Choosing moments to bound the energy of 1,3,5-trivinylbenzene in the Pariser–Parr–Pople model

The molecule is C₁₂H₁₂, with the SMILES C=Cc1cc(C=C)cc(C=C)c1. Its 12 carbons, numbered in that order, have one π orbital each, and the 12 bonds are 1–2–…–7, 8–9–10–11, 3–12, 5–8 and 9–12. The Hamiltonian is H = −Σ tᵢⱼhᵢⱼ + U Σ nᵢ↑nᵢ↓ + Σ Vᵢⱼ(nᵢ − 1)(nⱼ − 1), where hᵢⱼ = Σσ (c†ᵢσ cⱼσ + h.c.) hops along a bond. The hopping tᵢⱼ is 2.6 eV on 1–2, 6–7 and 10–11, 2.2 eV on 2–3, 5–6 and 9–10, and 2.4 eV on the other bonds, with U = 11.26 eV. The geometry is idealized as flat, with bonds of 1.4 Å, regular rings, radial bonds from the rings and 120° angles in the chains; 1–2–3–4, 8–5–6–7 and 12–9–10–11 are trans. The last sum has each pair of atoms once. At r Å apart, Vᵢⱼ is Ohno's form U/√(1 + (Ur/14.4)²) rounded to 0.01 eV, which at the shortest distances gives 7.59 eV at 1.40 Å, 5.25 eV at 2.425 Å and 4.68 eV at 2.80 Å.

E₀ is the lowest energy of this finite lattice model with 12 π electrons. Which of eight families of constraints raise a lower bound on it most cheaply?

Bounds are rounded outwards (lower ones down, upper ones up), and in the table of candidates, shares between 1.5% and 2% are rounded down. Unless stated otherwise, gaps and percentages come from the printed numbers.

The Hückel levels are ±5.416, ±3.836 (twice), ±2.304 and ±1.627 (twice) eV, so 12 free electrons close a shell below a gap of 3.254 eV, at a total of −37.29 eV. With the interaction, the best determinant found gives E₀ ≤ −25.272 eV, and a Lanczos vector of spin 0 over 853,776 determinants gives E₀ ≤ −27.032 eV. Their difference, 1.760 eV, serves as the correlation energy.

A ground state makes the matrix ⟨A†B⟩ positive semidefinite for A, B in any list of operators, and has ⟨A†(Σnᵢ − 12)⟩ = 0, so the least ⟨H⟩ under these conditions is a lower bound. The first list has 1, cᵢσ, nᵢ, nᵢ↑nᵢ↓, cᵢ↑cᵢ↓, the spins Sᵢ and their adjoints. Averaging over spin rotations, particle–hole conjugation and the three permutations of the atoms that preserve H leaves 104 unknown moments, and the bound is −37.291 eV, which up to rounding is no better than dropping the interaction. No state has the optimal moments found. They make atom 2 empty, single and double with probabilities p₀ = 0.000, p₁ = 1.000 and p₂ = 0.000, for which Cauchy–Schwarz limits √(⟨h₁₂⟩² + ⟨h₂₃⟩²) to √(8p₁)(√p₀ + √p₂) = 0.00, yet they have √(1.859² + 0.727²) = 2.00.

At atom 3 the equations of motion are
  [c₃↑, H] = −2.2c₂↑ − 2.4c₄↑ − 2.4c₁₂↑ + 11.26n₃↓c₃↑ + φc₃↑,
  [n₃↓c₃↑, H] = 11.26n₃↓c₃↑ + φn₃↓c₃↑ − 2.2(n₃↓c₂↑ − S⁻₃c₂↓ + c†₂↓c₃↑c₃↓) − 2.4(n₃↓c₄↑ − S⁻₃c₄↓ + c†₄↓c₃↑c₃↓) − 2.4(n₃↓c₁₂↑ − S⁻₃c₁₂↓ + c†₁₂↓c₃↑c₃↓),
where φ = 7.59(n₂ − 1) + 7.59(n₄ − 1) + 7.59(n₁₂ − 1) + 5.25(n₁ − 1) + … is the potential of the other atoms.
They suggest some of these eight candidates, each taken together with adjoints, spin-rotated images and i ↔ j:
- Hubbard operators: nᵢ↓cᵢ↑ on the 12 atoms
- bond hops: c†ᵢσ cⱼσ′ on the 12 bonds
- spin-dressed electrons: Sᶻᵢcⱼ↑ + S⁻ᵢcⱼ↓ on the 12 bonds
- charge-dressed electrons: nᵢcⱼ↑ on the 12 bonds
- spin twists: Sᵢ×Sⱼ on the 12 bonds
- assisted hops: Σσ (nᵢ,−σ − ½)c†ᵢσ cⱼσ on the 12 bonds
- distant hops: c†ᵢσ cₖσ′ on the 15 pairs i, k two bonds apart
- three-site operators: the spin-½ parts of c†cc, one factor per atom, on the 15 connected triples

Each round tries every candidate left. The table gives the share of the remaining gap that it closes, and in brackets the moments that it adds. Of those that close at least 2% and a third of the round's largest share, the best per added moment is kept. A row ends when its family is kept. We stop after six rounds. Figures for sets whose bounds aren't printed use unrounded values.

candidate | round 1 | round 2 | round 3 | round 4 | round 5 | round 6
Hubbard operators | 58% (32)
bond hops | 87% (123) | 73% (123)
spin-dressed electrons | 0% (83) | 4% (119) | 12% (114) | 28% (182)
charge-dressed electrons | 51% (83) | 54% (119) | 27% (114)
spin twists | 0% (22) | 0% (22) | 1% (66) | 1% (66) | 1% (56) | 1.7% (56)
assisted hops | 36% (250) | 1% (246) | 11% (236) | 20% (216) | 13% (216) | 12% (414)
distant hops | 0% (228) | 0.1% (218) | 37% (194) | 24% (182) | 20% (170)
three-site operators | 0% (612) | 1.9% (742) | 45% (669) | 49% (935) | 46% (1165) | 49% (1130)

round | added | moments | largest block | seconds for the kept set | E₀ ≥ | gap/correlation energy
1 | Hubbard operators | 136 | 24 | 0.1 | −31.366 | 246%
2 | bond hops | 259 | 25 | 0.2 | −28.214 | 67%
3 | charge-dressed electrons | 373 | 48 | 0.3 | −27.892 | 49%
4 | spin-dressed electrons | 555 | 72 | 0.8 | −27.651 | 35%
5 | distant hops | 725 | 72 | 1.4 | −27.525 | 28%
6 | three-site operators | 1855 | 162 | 14 | −27.282 | 14%

The three-site operators work together with the bond hops: they raise the bound by 0.085 eV in round 2, but by 0.536 eV in round 3. Once the bond hops are in, the gain from charge-dressed electrons falls from 2.361 eV to 0.322 eV. Leaving one family out of the final set multiplies its gap by 1.68 (Hubbard operators), 4.1 (bond hops), 1.52 (charge-dressed electrons), 1.40 (spin-dressed electrons), 1.36 (distant hops) and 1.97 (three-site operators).

Here are some uncertified moments of the optima found, beside the symmetry-averaged trial state's. Some spin correlations are left out.

moment | round 1 | round 2 | round 6 | trial state
⟨n₁↑n₁↓⟩ | 0.160 | 0.159 | 0.166 | 0.168
⟨n₂↑n₂↓⟩ | 0.194 | 0.179 | 0.181 | 0.181
⟨n₃↑n₃↓⟩ | 0.226 | 0.198 | 0.203 | 0.209
⟨n₄↑n₄↓⟩ | 0.188 | 0.176 | 0.187 | 0.199
⟨h₁₂⟩ | 1.746 | 1.733 | 1.779 | 1.799
⟨h₂₃⟩ | 0.781 | 0.720 | 0.629 | 0.591
⟨h₃₄⟩ | 1.218 | 1.214 | 1.200 | 1.214
⟨h₃,₁₂⟩ | 1.218 | 1.230 | 1.224 | 1.240
⟨S₁·S₂⟩ | – | – | −0.446 | −0.453
⟨S₂·S₃⟩ | – | – | −0.062 | −0.051
⟨S₃·S₄⟩ | – | – | −0.211 | −0.201
⟨S₃·S₁₂⟩ | – | – | −0.217 | −0.209

The mean occupations per one-electron orbital, each rounded on its own, are:

level | round 1 | round 2 | round 6 | trial state
−5.416 | 1.998 | 1.991 | 1.980 | 1.982
−3.836 | 1.993 | 1.980 | 1.959 | 1.956
−2.304 | 1.945 | 1.936 | 1.937 | 1.939
−1.627 | 1.909 | 1.889 | 1.895 | 1.916
1.627 | 0.091 | 0.111 | 0.104 | 0.084
2.304 | 0.055 | 0.064 | 0.063 | 0.061
3.836 | 0.007 | 0.020 | 0.041 | 0.044
5.416 | 0.002 | 0.009 | 0.020 | 0.018

With the multipliers checked in interval arithmetic, the families kept give −27.282 ≤ E₀ ≤ −27.032 eV.